Sharing the field among bonds: the XYZ model in a field on an infinite chain of period two

Each site has a spin ½ with Pauli matrices X, Y, Z, and a string is a product of these. H is the sum of h over all shifts of the site numbers by multiples of 2. Enclose the ground-state energy per cell, e₀, for
  (a) h = −9X₁X₂ − Y₁Y₂ − 7X₂X₃ + Y₂Y₃ + 2Z₂Z₃ − 6Z₁ − 6Z₂
  (b) h = −4X₁X₂ − Y₁Y₂ − Z₁Z₂ + 2X₂X₃ + Z₂Z₃ − 6Z₁ − 2Z₂
  (c) h = −5X₁X₂ − Y₁Y₂ + Z₁Z₂ − 2X₂X₃ − Y₂Y₃ + 2Z₂Z₃ − 6Z₁ − 6Z₂
  (d) h = −2X₁X₂ − Y₁Y₂ − Z₁Z₂ − 2X₂X₃ + Y₂Y₃ − 8Z₁ − Z₂

Bounds are rounded outwards (lower ones down, upper ones up). Percentages come from the rounded numbers as printed.

(a) Giving each term its own lowest eigenvalue, e₀ ≥ −32. On one bond, ZZ = q = ±1 is conserved, so YY = −qXX and the second Z is q times the first. That leaves two anticommuting strings, so xXX + yYY + zZZ with fields −b and −b′ has the lowest level qz − √((x − qy)² + (b + qb′)²), listed below for q = 1 and then −1. Each site's field may be divided among its bonds so as to raise the total. Split h, up to shifts, into the left sides of
  −9X₁X₂ − Y₁Y₂ − 3Z₁ − 3Z₂ ≥ min(−√(8² + 6²), −√(10² + 0²)) = −10
  −7X₂X₃ + Y₂Y₃ + 2Z₂Z₃ − 3Z₂ − 3Z₃ ≥ min(2 − √(8² + 6²), −2 − √(6² + 0²)) = −8
So e₀ ≥ −18.

Both values of q tie on every bond, as these fields are tuned to make a product state exact. With ⟨Z⟩ = 1/3 and ⟨X⟩ = 2√2/3 on every site, ⟨h⟩ = −16·(8/9) + 2·(1/9) − 12·(1/3) = −18. The bounds meet, so e₀ = −18.

(b) Term by term, e₀ ≥ −17. Split h, up to shifts, into the left sides of
  −4X₁X₂ − Y₁Y₂ − Z₁Z₂ − 4Z₁ − (1/2)Z₂ ≥ min(−1 − √(3² + (9/2)²), 1 − √(5² + (7/2)²)) = −1 − 3√13/2
  2X₂X₃ + Z₂Z₃ − (3/2)Z₂ − 2Z₃ ≥ min(1 − √(2² + (7/2)²), −1 − √(2² + (1/2)²)) = −1 − √17/2
So e₀ ≥ −2 − 3√13/2 − √17/2 ≥ −9.4699.

For an upper bound, take these blocks side by side (unnormalized, with Z = 1 on ↑), repeated every four sites:
  4|↑↑⟩ − 2|↑↓⟩ − |↓↑⟩ + |↓↓⟩ on sites 1 and 2, with ⟨X₁⟩ = −6/11, ⟨Z₁⟩ = 9/11, ⟨X₂⟩ = −9/11, ⟨Z₂⟩ = ⟨X₁X₂⟩ = ⟨Z₁Z₂⟩ = 6/11, ⟨Y₁Y₂⟩ = −2/11
  4|↑↑⟩ + 2|↑↓⟩ + |↓↑⟩ + |↓↓⟩ on sites 3 and 4, with ⟨X₃⟩ = ⟨Z₄⟩ = ⟨X₃X₄⟩ = ⟨Z₃Z₄⟩ = 6/11, ⟨Z₃⟩ = ⟨X₄⟩ = 9/11, ⟨Y₃Y₄⟩ = −2/11
A term's mean is the product of its parts' means in the blocks. The terms of h and of its shift by 2 give e₀ ≤ [−4·(6/11) + 2/11 − 6/11 + 2·(−9/11)·(6/11) + (6/11)·(9/11) − 6·(9/11) − 2·(6/11) − 4·(6/11) + 2/11 − 6/11 + 2·(9/11)·(−6/11) + (6/11)·(9/11) − 6·(9/11) − 2·(6/11)]/2 = −1088/121 ≤ −8.9917.

Hence −9.4699 ≤ e₀ ≤ −8.9917, a gap of 5.3% of the trial energy's depth below the spectrum's mean (at 0). A ring of 12 sites gives −9.087 (uncertified).

(c) Term by term, e₀ ≥ −24. Split h, up to shifts, into the left sides of
  −5X₁X₂ − Y₁Y₂ + Z₁Z₂ − 3Z₁ − 3Z₂ ≥ min(1 − √(4² + 6²), −1 − √(6² + 0²)) = −7
  −2X₂X₃ − Y₂Y₃ + 2Z₂Z₃ − 3Z₂ − 3Z₃ ≥ min(2 − √(1² + 6²), −2 − √(3² + 0²)) = −5
So e₀ ≥ −12.

For an upper bound, take these blocks side by side, repeated every two sites:
  2|↑⟩ + |↓⟩ on site 1, with ⟨X₁⟩ = 4/5, ⟨Y₁⟩ = 0, ⟨Z₁⟩ = 3/5
  2|↑⟩ + |↓⟩ on site 2, with ⟨X₂⟩ = 4/5, ⟨Y₂⟩ = 0, ⟨Z₂⟩ = 3/5
This gives ⟨h⟩ = −5·(4/5)·(4/5) + (3/5)·(3/5) − 2·(4/5)·(4/5) + 2·(3/5)·(3/5) − 6·(3/5) − 6·(3/5) = −53/5 = −10.6.

Hence −12 ≤ e₀ ≤ −10.6, a gap of 13% of the trial energy's depth below the spectrum's mean (at 0). A ring of 12 sites gives −10.739.

(d) Term by term, e₀ ≥ −16. Split h, up to shifts, into the left sides of
  −2X₁X₂ − Y₁Y₂ − Z₁Z₂ − 2Z₁ − (1/2)Z₂ ≥ min(−1 − √(1² + (5/2)²), 1 − √(3² + (3/2)²)) = −1 − √29/2
  −2X₂X₃ + Y₂Y₃ − (1/2)Z₂ − 6Z₃ ≥ min(−√(3² + (13/2)²), −√(1² + (11/2)²)) = −√205/2
So e₀ ≥ −1 − √29/2 − √205/2 ≥ −10.8515.

For an upper bound, start from the state with Z₁ = Z₂ = 1, repeated every two sites. With c = cos θ and s = sin θ, U = exp(iθG/2) has U†PU = cP + i·sPG if P anticommutes with G. Apply U, with all its repeats, for
  G = Y₂X₃, c₁ = 24/25, s₁ = −7/25
Only products of the fixed strings have nonzero means in the starting state, so ⟨X₁X₂⟩ = ⟨Y₁Y₂⟩ = 0, ⟨Z₁Z₂⟩ = c₁² = 576/625, ⟨X₂X₃⟩ = −s₁ = 7/25, ⟨Y₂Y₃⟩ = s₁ = −7/25, ⟨Z₁⟩ = ⟨Z₂⟩ = c₁ = 24/25. This gives ⟨h⟩ = −576/625 − 2·(7/25) − 7/25 − 8·(24/25) − 24/25 = −10.4016.

Hence −10.8515 ≤ e₀ ≤ −10.4016, a gap of 4.3% of the trial energy's depth below the spectrum's mean (at 0). A ring of 12 sites gives −10.486.